Three electrons on a sphere around a monopole

Three electrons move on a continuous sphere of radius R = 3 bohr, pierced evenly by four flux quanta (all Landau levels, no Zeeman term). In units of R and ħ²/mR², and with kinetic momenta π, H = Σ½πᵢ² + ΣV over three pairs, with V = 3/r along the chord r. E is the lowest level with S = 1/2, L = 4.

Bounds are rounded outwards (lower ones down, upper ones up). Gaps come from the printed numbers.

Shells l = 2, 3, 4, 5, … have energies 1, 4, 8, 13, … This symmetry first occurs in the configuration (2)³, and has 1, 4, 5, 5, 2, 10, 4, … multiplets at kinetic energies 3, 6, 9, 10, 12, 13, 15, … So r ≤ 2 gives E ≥ 3 + 3 × 1.5 = 7.5.

In Legendre polynomials 1/r = ΣPₖ and r = 4/3 − (4/5)P₁ − (4/21)P₂ − (4/45)P₃ − (4/77)P₄ − … By exchange symmetry and angular momentum J, that state and the first of some other symmetries have these numbers of pairs.
pair | J | ⟨1/r⟩ = ⟨P₀⟩ + ⟨P₁⟩ + … | ⟨r⟩ | S = 1/2, L = 4 | S = 3/2, L = 3 | S = 1/2, L = 3 | S = 1/2, L = 5
(2)², antisymmetric | 1 | 1 − 5/9 + 1/7 + 0 − 1/189 = 110/189 | 520/297 | 0 | 3/5 | 6/5 | 0
(2)², antisymmetric | 3 | 1 + 0 − 8/49 − 5/196 − 1/1764 = 715/882 | 2210/1617 | 3/2 | 12/5 | 3/10 | 3/2
(2)², symmetric | 2 | 1 − 1/3 − 3/49 + 2/49 + 1/441 = 286/441 | 2600/1617 | 5/7 | 0 | 3/7 | 0
(2)², symmetric | 4 | 1 + 4/9 + 4/49 + 1/196 + 1/15876 ≈ 1.53124 | 0.961772 | 11/14 | 0 | 15/14 | 3/2
For S = 1/2, L = 4, first order is 3 + 3 × (1.21599 + 0.46323 + 1.20312), so E ≤ 11.648. Bazley's V ≥ Π(ΠV⁻¹Π)⁻¹Π, with Π projecting on this configuration, puts 1/⟨r⟩ for ⟨1/r⟩, giving 3 + 3 × (1.09751 + 0.44423 + 0.81694) ≈ 10.076, but the untouched levels start at 6, so only that much is proved.

Projecting V + c on all products under a kinetic cut leaves the others above cut − 3c. For example 1/(V + 9.8) ≈ 0.0805 − 0.0136P₁ − 0.00965P₂ − 0.00727P₃ − … Against Rayleigh–Ritz there, relative to the Coulomb shift 7.33:
cut | multiplets | c | lower | upper | gap | time
9 | 5 | 0 | 9.000 | 10.473 | 20% | 20 ms
13 | 17 | 0.8 | 10.262 | 10.375 | 1.5% | 40 ms
20 | 53 | 3.2 | 10.296 | 10.336 | 0.55% | 0.14 s
28 | 114 | 5.8 | 10.304 | 10.329 | 0.34% | 0.38 s
40 | 234 | 9.8 | 10.309 | 10.326 | 0.23% | 2.2 s
At the last cut c = 0 would give 10.301. Altogether 10.309 ≤ E ≤ 10.326. In the trial state's main configurations, the projected (and trial) state has weight 0.806 (0.797) in (2)³, 0.179 (0.187) in (2)²(3), 0.007 (0.008) in (2)(3)², 0.003 (0.004) in (2)²(4) and 0.002 (0.002) in (2)(3)(4), and its pairs average P₁ ≈ −0.154 (−0.156), P₂ ≈ −0.113 (−0.114) and P₃ ≈ 0.002 (0.002).

The same method encloses those other symmetries' lowest levels.
symmetry | first in | first order | lowest level | against E
S = 3/2, L = 3 | (2)³ | 3 + 3 × (0.34921 + 1.94558) ≈ 9.884 | [9.5564, 9.5589] | 0.7501 to 0.7696 below
S = 1/2, L = 3 | (2)³ | 3 + 3 × (0.69841 + 0.24320 + 0.27794 + 1.64061) ≈ 11.580 | [10.173, 10.207] | 0.102 to 0.153 below
S = 1/2, L = 5 | (2)³ | 3 + 3 × (1.21599 + 2.29686) ≈ 13.539 | [11.200, 11.237] | 0.874 to 0.928 above